Frustrating spins 1 and 7/2 on a ring of 5

Sites 1, 2, 4, 5 have spin s = 1; site 3 has spin s = 7/2. H = Σ J Sᵢ·Sⱼ over 5 bonds:
J = 1 on 1–2, 2–3, 3–4, 4–5
J = x on 1–5
As x rises from 0, bound the first point x* at which the ground state's total spin changes.

Bounds are rounded outwards (lower ones down, upper ones up), and the intercepts and slopes of the states' lines are rounded up. Percentages come from the printed bounds.

Write H = A + xB. For x ≤ 0, Lieb–Mattis applies to the sublattices {1,3,5} and {2,4}, of spins 2×1 + 7/2 = 11/2 and 2×1 = 2, so S = 7/2. Let E be the lowest energy with S = 7/2, and F that of the other 7 sectors. Certified diagonalization (<0.1 s) gives, at x = 0:
S | multiplets | energy ≥ | slope ⟨B⟩ ≤
1/2 | 4 | −8.213 | −0.913
3/2 | 10 | −9.278 | −1.895
5/2 | 16 | −10.145 | −1.038
7/2 | 19 | −10.936 | 0.937
9/2 | 16 | −7.248 | 0.972
11/2 | 10 | −2.720 | 0.991
13/2 | 4 | 2.688 | 1.001
The one sector left out has energy ≥ 8.999.

Split B into solvable pieces:
  S₁·S₅ ≥ −1×(1 + 1) = −2
So B ≥ −2. By Weyl, F ≥ −10.145 − 2x while E's state at x = 0 gives E ≤ −10.935 + 0.937x, so x* ≥ 0.79/2.937 ≥ 0.268.

E and F are concave, so they lie above their chords and below their states' lines ⟨A⟩ + x⟨B⟩. The spin holds while one of E's lines is under F's chords, and has changed once one of F's lines is under E's chords. A coarse scan first finds the spin changed at x = 0.5, so start there.
x = 0.5: E ≥ −10.474 with line −10.927 + 0.908x, and F ≥ −10.668 (S = 5/2) with line −10.141 − 1.05x.
  −10.927 + 0.908x minus F's chord is −0.782 at 0 and 0.195 at 0.5, so x* ≥ 0.5×0.782/0.977 ≥ 0.4002.
  −10.141 − 1.05x minus E's chord is 0.795 at 0 and −0.192 at 0.5, so x* ≤ 0.5×0.795/0.987 ≤ 0.4028.
x = 0.401: E ≥ −10.5638 with line −10.9303 + 0.9144x, and F ≥ −10.5633 (S = 5/2) with line −10.1429 − 1.0481x.
  [0, 0.401] is safe: at worst, at 0.401, −10.5636 < −10.5633.
  −10.9303 + 0.9144x minus F's chord is −0.0003256 at 0.401 and 0.1949 at 0.5, so x* ≥ 0.401 + 0.099×0.0003256/0.1952256 ≥ 0.4011.
  −10.1429 − 1.0481x minus E's chord is 0.0006119 at 0.401 and −0.19295 at 0.5, so x* ≤ 0.401 + 0.099×0.0006119/0.1935619 ≤ 0.4014.

So 0.4011 ≤ x* ≤ 0.4014. The width is 0.075% of the lower end, and Weyl's bound reached 67% of that end. To first order in x, S = 5/2 would cross at (−10.145 + 10.936)/(0.937 + 1.038) ≈ 0.401. Classical spins start to cant near 0.389. Further diagonalization finds a ground state with S = 5/2 at x = 0.403 and 0.5; S = 3/2 at x = 1, 1.5, 2, 3, 5 and 10.